Cutting an acyclic C₁₃H₁₅ non-Kekulé triradical into fragments: lower bounds in the Hubbard model

The molecule is C₁₃H₁₅, with the SMILES [CH2]C=CC(=CC([CH2])=CC=C)C([CH2])=C. Its 13 carbons, numbered in that order, have one π orbital each, and the 12 bonds are 1–2–…–7, 8–9–10, 11–12, 4–11, 6–8 and 11–13. The Hamiltonian is H = −t Σ hᵢⱼ + U Σ nᵢ↑nᵢ↓, where hᵢⱼ = Σσ (c†ᵢσ cⱼσ + h.c.) hops along a bond. Here t = 1 and U = 12, so energies are in units of t.

We bound E₀, the lowest energy of this finite lattice model with 13 π electrons, using interacting pieces of at most six atoms.

Bounds are rounded outwards (lower ones down, upper ones up). Gaps and percentages come from the printed numbers.

From above, the best determinant found gives −1.983 and a matrix-product state of bond dimension 200 gives E₀ ≤ −2.656, with a hopping energy of −5.18. For a lower bound, put xᵢ = nᵢ − 1 and qᵢ = xᵢ²/2. Since Σxᵢ = 0, the on-site terms equal 12Σqᵢ. If H is cut into pieces, E₀ is at least the sum of their lowest eigenvalues, each taken over all electron numbers N and spins S (Anderson's bound).

Start with the bonds. Each term is shared equally among those of the 12 pieces that contain it. Like pieces share a row.

piece | how many | N, S | energy ≥
−h₁₂ + 12q₁ + 6q₂ | 2 | 2, 0 | −0.4245
−h₂₃ + 6(q₂ + q₃) | 2 | 2, 0 | −0.6056
−h₃₄ + 6q₃ + 4q₄ | 4 | 2, 0 | −0.7016
−h₄,₁₁ + 4(q₄ + q₁₁) | 1 | 2, 0 | −0.8285
−h₆₇ + 4q₆ + 12q₇ | 3 | 2, 0 | −0.4722

So E₀ ≥ −2×0.4245 − 2×0.6056 − 4×0.7016 − 0.8285 − 3×0.4722 = −7.1117. The pieces' ground states disagree: ⟨q₁₁⟩ is 0.026 in {11, 12} but 0.073 in {4, 11} (the symmetry-averaged trial state has 0.024). Moving a little of a term to the piece where it contributes the higher energy raises the sum.

The next table tunes the shares, then adds a free-electron piece that spans the whole graph (its minimum is −Σ|one-electron levels|), and then lets overlapping pieces trade terms Sᵢ·Sⱼ, xᵢxⱼ and longer hops that cancel in the sum. A piece that lies inside a larger one is dropped.

pieces | how many | atoms in each | equal | tuned | free piece | trades | gap/hopping energy | seconds
bonds | 12 | 2 | −7.112 | −6.794 | −6.794 | −6.794 | 80% | 0.6
stars (an atom and its neighbours) | 8 | 3–4 | −3.889 | −2.986 | −2.986 | −2.896 | 4.6% | 1.7
connected triples | 14 | 3 | −4.294 | −3.576 | −3.576 | −3.480 | 16% | 2.8
connected sets of four | 17 | 4 | −4.314 | −2.910 | −2.910 | −2.809 | 3.0% | 7.5
bonds with all their neighbours | 7 | 4–6 | −3.779 | −2.819 | −2.819 | −2.754 | 1.9% | 8.9

For the bonds with all their neighbours, the three steps remove 85%, 0% and 6% of the equal shares' gap.

Here is a whole certificate on the bonds with all their neighbours, with the shares from the column “tuned” rounded. A piece's slack is its mean in the trial state less its bound.

piece | copies | N, S | energy ≥ | slack
−h₁₂ − 0.86h₂₃ − 0.27h₃₄ + 12q₁ + 11.91q₂ + 7.22q₃ − 0.09q₄ | 1 | 4, 0 | −0.537 | 0.022
−0.14h₂₃ − 0.36h₃₄ − 0.21h₄₅ − 0.15h₄,₁₁ + 0.09q₂ + 4.1q₃ + 4.18q₄ + 0.52q₅ − 0.01q₁₁ | 1 | 5, 1/2 | −0.197 | 0.026
−0.22h₃₄ − 0.38h₄₅ − 0.16h₄,₁₁ − 0.15h₅₆ + 0.5q₃ + 4.44q₄ + 4.31q₅ − 0.04q₆ + 0.11q₁₁ | 1 | 4, 1 or 6, 1 | −0.211 | 0.031
−0.15(h₃₄ + h₄₅) − 0.69h₄,₁₁ − (h₁₁,₁₂ + h₁₁,₁₃) + 0.18q₃ + 3.55q₄ + 0.1q₅ + 11.9q₁₁ + 12(q₁₂ + q₁₃) | 1 | 6, 0 | −0.671 | 0.016
−0.26h₄₅ − 0.57h₅₆ − 0.52h₆₇ − 0.31h₆₈ − 0.08q₄ + 6.89q₅ + 6.4q₆ + 6.08q₇ + 0.34q₈ | 1 | 5, 1/2 | −0.381 | 0.028
−0.28h₅₆ − 0.48(h₆₇ + h₆₈) − 0.18h₈₉ + 0.18q₅ + 5.7q₆ + 5.92q₇ + 5.44q₈ − 0.05q₉ | 1 | 4, 1 or 6, 1 | −0.322 | 0.023
−0.21h₆₈ − 0.82h₈₉ − h₉,₁₀ − 0.06q₆ + 6.22q₈ + 12.05q₉ + 12q₁₀ | 1 | 4, 0 | −0.506 | 0.022

So E₀ ≥ −0.537 − 0.197 − 0.211 − 0.671 − 0.381 − 0.322 − 0.506 = −2.825. The slacks add up to 0.168, which is this certificate's gap up to rounding, and 18% of that lies in the piece on {3, 4, 5, 6, 11}. The best entry in the table of all the cuts gives −2.754 ≤ E₀ ≤ −2.656.